Sturmian bounds for LiHeH₄⁸⁺ as a piece of the body-centred cubic lattice

Nuclei 1–6, of charges 1, 1, 1, 3, 1, 2, are fixed at (0,0,1), (1,1,0), (2,0,1), (2,2,1), (3,1,0) and (4,2,1), in units of 1/√3. An electron in ℝ³, at distances r₁, …, r₆ from them, has H = −½Δ − 1/r₁ − 1/r₂ − 1/r₃ − 3/r₄ − 1/r₅ − 2/r₆ in atomic units. We enclose its ground energy E.

Bounds are rounded outwards (lower ones down, upper ones up), and the ratios Mv/v up for E's lower bound and down for its upper one. Gaps and percentages of −E come from the printed bounds.

The point group is C₁, and no two sites are equivalent. The table gives the distances Rᵢⱼ, the potential of the other charges Zⱼ, and ⟨H⟩ (rounded up) in each nucleus's own 1s orbital. Distances, overlaps and matrices are shown rounded, but used unrounded.
site | to 1 | to 2 | to 3 | to 4 | to 5 | to 6 | Σ Zⱼ/Rᵢⱼ | 1s energy
1 | 0 | 1 | 1.15 | 1.63 | 1.91 | 2.58 | 5.00 | −4.81
2 | 1 | 0 | 1 | 1 | 1.15 | 1.91 | 6.91 | −5.80
3 | 1.15 | 1 | 0 | 1.15 | 1 | 1.63 | 6.69 | −5.78
4 | 1.63 | 1 | 1.15 | 0 | 1 | 1.15 | 5.21 | −9.67
5 | 1.91 | 1.15 | 1 | 1 | 0 | 1 | 7.39 | −6.04
6 | 2.58 | 1.91 | 1.63 | 1.15 | 1 | 0 | 5.12 | −6.97
Site 4 gives E ≤ −9.67, and merging all 9 units of charge gives E ≥ −40.5.

In the inner product of −½Δ + k²/2, k/rᵢ = Σₙ Pᵢₙ/n, where Pᵢₙ projects on the n² Sturmians of shell n about site i (hydrogen orbitals, all with exponent k). So H ≥ −k²/2 exactly when K = Σ ZᵢPᵢₙ/n is at most k (Birman–Schwinger). Past shell N, replacing 1/n by 1/(N+1) raises K and gives a lower bound on E, while replacing it by 0 gives an upper bound. As Σₙ Pᵢₙ = 1, either leaves a finite matrix.

For N = 1, K ≤ 4.5 + ½Σ ZᵢPᵢ₁, and that sum's nonzero eigenvalues are those of Mᵢⱼ = S(Rᵢⱼ)Zⱼ, with the overlap S(R) = (1+kR)e^(−kR). For a positive v, the top one lies between the least and greatest (Mv)ᵢ/vᵢ (Collatz–Wielandt). At k = 6.1, S(1) = 0.016, S(1.15) = 0.0070, S(1.63) = 0.00052 and the rest are under 0.0005. Here are M and a v:
M | 1 | 2 | 3 | 4 | 5 | 6 | v | Mv/v
1 | 1 | 0.016 | 0.007 | 0.002 | <0.001 | <0.001 | 1 | 1.025
2 | 0.016 | 1 | 0.016 | 0.048 | 0.007 | <0.001 | 1 | 1.087
3 | 0.007 | 0.016 | 1 | 0.021 | 0.016 | 0.001 | 1 | 1.061
4 | 0.001 | 0.016 | 0.007 | 3 | 0.016 | 0.014 | 1 | 3.054
5 | <0.001 | 0.007 | 0.016 | 0.048 | 1 | 0.032 | 1 | 1.103
6 | <0.001 | <0.001 | 0.001 | 0.021 | 0.016 | 2 | 1 | 2.038
So K ≤ 4.5 + 3.054/2 ≤ 6.1, and E ≥ −18.605.
For the upper bound, K ≥ Σ ZᵢPᵢ₁. At k = 3.15, S(1) = 0.178, S(1.15) = 0.122, S(1.63) = 0.036, S(1.91) = 0.017 and S(2.58) = 0.0027. Here are M and a v:
M | 1 | 2 | 3 | 4 | 5 | 6 | v | Mv/v
1 | 1 | 0.178 | 0.122 | 0.108 | 0.017 | 0.005 | 0 | –
2 | 0.178 | 1 | 0.178 | 0.534 | 0.122 | 0.034 | 1 | 4.568
3 | 0.122 | 0.178 | 1 | 0.366 | 0.178 | 0.072 | 1 | 3.696
4 | 0.036 | 0.178 | 0.122 | 3 | 0.178 | 0.244 | 6 | 3.161
5 | 0.017 | 0.122 | 0.178 | 0.534 | 1 | 0.356 | 1 | 5.212
6 | 0.003 | 0.017 | 0.036 | 0.366 | 0.178 | 2 | 2 | 3.213
So K reaches 3.161 ≥ 3.15, and E ≤ −4.96125.

More shells, with k tuned, give these bounds in interval arithmetic.
N | functions | tail 9/(N+1) | lower | upper | gap/(−E) | time
1 | 6 | 9/2 | −18.1 | −5.1 | 133% | 60 ms
2 | 30 | 3 | −12.7 | −6.7 | 61% | 50 ms
3 | 84 | 9/4 | −10.9 | −8.3 | 27% | 70 ms
4 | 180 | 9/5 | −10.3 | −9.1 | 12% | 0.1 s
6 | 546 | 9/7 | −10.02 | −9.68 | 3.5% | 0.4 s
8 | 1224 | 1 | −9.95 | −9.79 | 1.6% | 2.1 s
9 | 1710 | 9/10 | −9.93 | −9.81 | 1.2% | 5.4 s
From N = 6 to 9 the gap falls like N^−2.6. The upper bound passes site 4's −9.67 by N = 6. An uncertified Ritz calculation in 312 Gaussians gives −9.89.

A cut only misprices the weight beyond it. Here, uncertified, are the N = 9 trial state's weights ⟨Pᵢₙ⟩ in percent, the Gaussians' ⟨1/rᵢ⟩ = −∂E/∂Zᵢ, and the same derivative of the N = 2 lower bound.
site | n=1 | 2 | 3 | 4 | 5 | 6 | 7 | n>7 | ⟨1/rᵢ⟩ | at N=2
1 | 0.1 | 1.3 | 7.8 | 21.9 | 29.1 | 17.2 | 7.0 | 15.6 | 0.621 | 1.61
2 | 3.6 | 17.7 | 36.0 | 25.3 | 6.8 | 3.3 | 1.8 | 5.5 | 1.04 | 1.66
3 | 2.3 | 13.0 | 31.9 | 29.5 | 9.2 | 4.4 | 2.4 | 7.3 | 0.944 | 1.63
4 | 77.5 | 18.5 | 3.3 | 0.4 | 0.1 | 0.1 | <0.1 | 0.1 | 2.84 | 4.81
5 | 5.8 | 23.1 | 36.6 | 18.8 | 5.1 | 3.4 | 1.9 | 5.3 | 1.13 | 1.67
6 | 3.3 | 11.7 | 28.7 | 30.3 | 11.7 | 4.6 | 2.5 | 7.2 | 0.946 | 1.64
So ⟨−½Δ⟩ ≈ −9.885 + 0.621 + 1.04 + 0.944 + 3×2.84 + 1.13 + 2×0.946 ≈ 4.3. Cutting only some sites from 6 shells to 2 drops the lower bound from −10.02 to −10.64 for {6} (6.3% of −E), −10.50 for {1} (4.9%), −10.29 for {3} (2.8%), −10.24 for {2} (2.2%), −10.22 for {5} (2.0%) and −10.03 for {4} (0.10%).

Multiplying every length by t, at N = 6, with the nuclear repulsion U ≥ 25.92/t:
t | E | gap/(−E) | E + U at least
0.25 | [−21.929, −21.883] | 0.21% | 81.7
0.5 | [−15.009, −14.916] | 0.62% | 36.8
0.75 | [−11.79, −11.60] | 1.6% | 22.7
1 | [−10.02, −9.68] | 3.5% | 15.9
1.25 | [−8.99, −8.42] | 6.8% | 11.7
1.5 | [−8.37, −7.53] | 11% | 8.91
2 | [−7.76, −6.33] | 23% | 5.20
E rises with t (Lieb–Simon), so each row's lower bound holds out to the next, starting from −40.5 at t = 0. That keeps E + U above Li²⁺'s −4.5 for all t ≤ 2.